A wire network of six cells at flux 1/4 per square

· 1 2 · ·
3 1 4 4 ·
1 1 5 4 6

Equal digits mark the unit squares of one cell, and thin wires follow the cells' outlines. With f = 1/4 flux quanta per square, bound the lowest eigenvalue λ of (−i d/ds − a)², where a is the vector potential along a wire and junctions are Kirchhoff. In a superconductor, λ sets the Little–Parks shift of Tc.

Bounds are rounded outwards (lower ones down, upper ones up). Percentages come from the printed bounds.

From the picture's lower left corner, the junctions are at A(2, 3), B(1, 2), C(2, 2), D(3, 2), E(0, 1), F(2, 1), G(4, 1), H(2, 0), I(3, 0), J(4, 0). A ring of length P whose flux is δ from an integer costs at least (2πδ/P)². Share out each wire's kinetic energy among rings:

cells enclosed | wires | P | flux | level | share | share×level ≥
2 | AC AD CD | 4 | 1/4 | π²/64 | 1/6 | 0.0257
3 | BE BE′ | 4 | 1/4 | π²/64 | 1/3 | 0.0514
4 | CD CF DG FI GJ IJ | 8 | 3/4 | π²/256 | 1/3 | 0.0128
5 | FH FI HI | 4 | 1/4 | π²/64 | 1/6 | 0.0257
6 | GJ GJ′ | 4 | 1/4 | π²/64 | 1/3 | 0.0514
1, 2, 3 | AB AD BE′ CD CF EH FH | 12 | 3/2 | π²/144 | 1/6 | 0.0114
1, 3, 5 | AB AC BE′ CF EH FI HI | 12 | 3/2 | π²/144 | 1/6 | 0.0114
2, 4, 5, 6 | AC AD CF DG FH GJ′ HI IJ | 12 | 3/2 | π²/144 | 1/6 | 0.0114
1, 2, 3, 4, 5 | AB AD BE′ DG EH GJ HI IJ | 14 | 5/2 | π²/196 | 1/3 | 0.0167
1, 2, 4, 5, 6 | AB AD BE DG EH GJ′ HI IJ | 16 | 5/2 | π²/256 | 1/6 | 0.0064

No wire's shares may exceed 1 in all, and each wire collects share×level from every ring through it. The phase θ is for later.

wire | cells beside it | ℓ | θ = 2πf∫x dy | share used | cost per probability
AB | 1 | 2 | −π/2 | 5/6 | 0.0114 + 0.0114 + 0.0167 + 0.0064 = 0.0459
AC | 1, 2 | 1 | −π | 1/2 | 0.0257 + 0.0114 + 0.0114 = 0.0485
AD | 2 | 2 | −3π/2 | 1 | 0.0257 + 0.0114 + 0.0114 + 0.0167 + 0.0064 = 0.0716
BE | 1, 3 | 2 | −π/2 | 1/2 | 0.0514 + 0.0064 = 0.0578
BE′ | 3 | 2 | 0 | 1 | 0.0514 + 0.0114 + 0.0114 + 0.0167 = 0.0909
CD | 2, 4 | 1 | 0 | 2/3 | 0.0257 + 0.0128 + 0.0114 = 0.0499
CF | 1, 4 | 1 | −π | 5/6 | 0.0128 + 0.0114 + 0.0114 + 0.0114 = 0.0470
DG | 4 | 2 | −2π | 1 | 0.0128 + 0.0114 + 0.0167 + 0.0064 = 0.0473
EH | 1 | 3 | 0 | 5/6 | 0.0114 + 0.0114 + 0.0167 + 0.0064 = 0.0459
FH | 1, 5 | 1 | −π | 1/2 | 0.0257 + 0.0114 + 0.0114 = 0.0485
FI | 4, 5 | 2 | −3π/2 | 2/3 | 0.0128 + 0.0257 + 0.0114 = 0.0499
GJ | 4, 6 | 1 | −2π | 1 | 0.0128 + 0.0514 + 0.0167 = 0.0809
GJ′ | 6 | 3 | −5π/2 | 2/3 | 0.0514 + 0.0114 + 0.0064 = 0.0692
HI | 5 | 1 | 0 | 1 | 0.0257 + 0.0114 + 0.0114 + 0.0167 + 0.0064 = 0.0716
IJ | 4 | 1 | 0 | 1 | 0.0128 + 0.0114 + 0.0167 + 0.0064 = 0.0473

The cheapest wire bounds the whole, so λ ≥ 0.0459, set by AB and EH. From above, London's trial state has constant modulus. If its phase winds (1, 0, 0, 1, 0, 0) times around the cells, its loop currents 2πj obey Kirchhoff's equations, with lengths as resistances and winding − flux as the source:

10j₁ − j₂ − 2j₃ − j₄ − j₅ = 1 − 1
−j₁ + 4j₂ − j₄ = −1/4
−2j₁ + 4j₃ = −1/4
−j₁ − j₂ + 8j₄ − 2j₅ − j₆ = 1 − 3/4
−j₁ − 2j₄ + 4j₅ = −1/4
−j₄ + 4j₆ = −1/4

Thus j ≈ (−0.031138, −0.072380, −0.078069, −0.008383, −0.074476, −0.064596), and Σj×(right side) ≈ 0.07028. Times 4π², over the total length 25, this gives λ ≤ 0.1110. The windings (2, 0, 0, 1, 0, 0) give the next-lowest value, 0.2094.

Solving on each wire gives an exact count. The levels below k² number Σ⌊kℓ/π⌋ plus the negative pivots of the Hermitian matrix with diagonal Σ cot kℓ and off-diagonals −Σexp(iθ)/sin kℓ.

Here every kℓ is below π, so only the pivots count.

k | pivots, A to J | count
0.3287 | 5.52, 3.40, 6.81, 3.40, 1.54, 4.95, 3.94, 3.31, 3.55, 0.0029 | 0
0.3288 | 5.52, 3.40, 6.81, 3.40, 1.54, 4.95, 3.93, 3.31, 3.55, −0.0025 | 1

The count gives 0.108043 ≤ λ ≤ 0.108110. The rings reach 42% of that upper bound, and London's exceeds it by 2.7%.

The three methods at this and other fields:

flux f | rings' bound, best shares | λ | London's bound | windings
1/12 | 0.0288 | 0.0746 to 0.0747 | 0.0859 | (1, 0, 0, 0, 0, 0)
1/6 | 0.0437 | 0.0778 to 0.0779 | 0.0838 | (1, 0, 0, 1, 0, 0)
1/4 | 0.0488 | 0.108043 to 0.108110 | 0.111 | (1, 0, 0, 1, 0, 0)
1/3 | 0.0349 | 0.199 to 0.200 | 0.215 | (2, 0, 0, 1, 0, 0)
5/12 | 0.0455 | 0.252 to 0.253 | 0.302 | (2, 0, 0, 2, 0, 0)
1/2 | 0.0798 | 0.296 to 0.297 | 0.395 | (2, 0, 1, 2, 0, 0)